Ground state of a quantum tree with three Dirichlet ends

The wires are AB, AD, CE, HI of length 1; AC, EF, FG, FH, CO, EO, HO of length 2. On each, the Hamiltonian is −d²/dx². At an end marked O, ψ = 0. At the vertices A to I, ψ is continuous and its outgoing slopes add up to zero. Bound the lowest level λ₁.

Bounds are rounded outwards (lower ones down, upper ones up), and the tabulated energies are rounded up. Gaps come from the printed bounds.

The total length is 18, and cutting AB, AC, AD, FG or HI would isolate a part from O, so rearrangement onto an interval with one free end gives λ₁ ≥ π²/1296 ≥ 0.00761.

The torsion function w solves −w″ = 1. Its vertex values, named after the vertices, obey Σ(own − neighbour's)/ℓ = Σℓ/2, summed over a vertex's wires, of lengths ℓ:

5A − 2B − C − 2D = 4
−2A + 2B = 1
−A + 4C − 2E = 5
−2A + 2D = 1
−2C + 4E − F = 5
−E + 3F − G − H = 6
−F + G = 2
−F + 4H − 2I = 5
−2H + 2I = 1

So (A, B, C, D, E, F, G, H, I) = (292, 301, 184, 301, 177, 250, 286, 179, 188)/18.

wire | ℓ | w, with x from the first end | maximum | ∫w | ∫w²
AB | 1 | 146/9 + x − x²/2 | 301/18 at B | 149/9 | 274.1
AC | 2 | 146/9 − 2x − x²/2 | 146/9 at A | 244/9 | 373.6
AD | 1 | 146/9 + x − x²/2 | 301/18 at D | 149/9 | 274.1
CE | 1 | 92/9 + x/9 − x²/2 | 10.23 at x = 1/9 | 91/9 | 102.2
EF | 2 | 59/6 + 109x/36 − x²/2 | 125/9 at F | 439/18 | 300.2
FG | 2 | 125/9 + 2x − x²/2 | 143/9 at G | 274/9 | 464.1
FH | 2 | 125/9 − 35x/36 − x²/2 | 125/9 at F | 49/2 | 302.8
HI | 1 | 179/18 + x − x²/2 | 94/9 at I | 185/18 | 105.7
CO | 2 | 92/9 − 37x/9 − x²/2 | 92/9 at C | 98/9 | 76.7
EO | 2 | 59/6 − 47x/12 − x²/2 | 59/6 at E | 21/2 | 71.3
HO | 2 | 179/18 − 143x/36 − x²/2 | 179/18 at H | 191/18 | 72.8

For a positive function, the least value of −w″/w is a lower bound (Barta), so λ₁ ≥ 1/max w ≥ 0.05980. As a trial state, w gives λ₁ ≤ ∫w/∫w² ≈ 191.94/2417.6, at most 0.07940.

A bound on λ₂ comes from the trace of the Green function. Between vertices it is the inverse R of the conductance matrix, and 9R has the lower triangle

A: 28
B: 28 37
C: 10 10 10
D: 28 28 10 37
E: 6 6 6 6 9
F: 4 4 4 4 6 16
G: 4 4 4 4 6 16 34
H: 2 2 2 2 3 8 8 13
I: 2 2 2 2 3 8 8 13 22

Setting ψ = 0 at all vertices lowers no level, and reduces Σ1/λₙ by T = Σℓ(Rᵤᵤ + Rᵤᵥ + Rᵥᵥ)/3 = (93 + 96 + 93 + 25 + 62 + 132 + 74 + 48 + 20 + 18 + 26)/27 = 229/9. It leaves the lowest levels π²/4 and π²/4. So 1/λ₁ ≤ T + 4/π², or λ₁ ≥ 0.03868, and 1/λ₂ ≤ T + 8/π² − 1/0.07940, or λ₂ ≥ 0.0732. That fails to clear 0.07940.

Grounding one more vertex (ψ = 0 there) gives a lowest level of at most λ₂. The new torsion function peaks at 95/7 for A, 521/37 for B, 59/5 for C, 521/37 for D, 61/6 for E, 53/4 for F, 505/34 for G, 395/26 for H and 347/22 for I. With E grounded it has A = 29/3, B = 61/6, C = 11/3, D = 61/6, F = 22/3, G = 28/3, H = 20/3, I = 43/6 and peaks at B and at D, so Barta gives λ₂ ≥ 0.0983.

With more digits, the energy of w is 191.9444/2417.625 ≈ 0.079394, and its variance is 18/2417.625 − 0.079394² ≈ 0.0011419. Temple's bound is 0.079394 − 0.0011419/(0.0983 − 0.079394), so λ₁ ≥ 0.01899, no better than Barta's 0.05980. Each further step solves −v″ = w and replaces w by v. The table gives its energy and variance, and Temple's bound both with λ₂ ≥ 0.0983 and with λ₂ ≥ 0.13, which an exact count of levels proves.

step | upper | variance | lower, with 0.0983 | with 0.13 | smaller gap/upper | time so far
1 | 0.079394 | 0.0011419 | 0.01899 | 0.05682 | 28% | <1 ms
2 | 0.077958 | 2.112×10⁻⁵ | 0.07691 | 0.07755 | 0.52% | 2 ms
3 | 0.077784 | 4.72×10⁻⁶ | 0.077553 | 0.077693 | 0.12% | 3 ms
4 | 0.077728 | 1.63×10⁻⁶ | 0.077648 | 0.077696 | 0.041% | 5 ms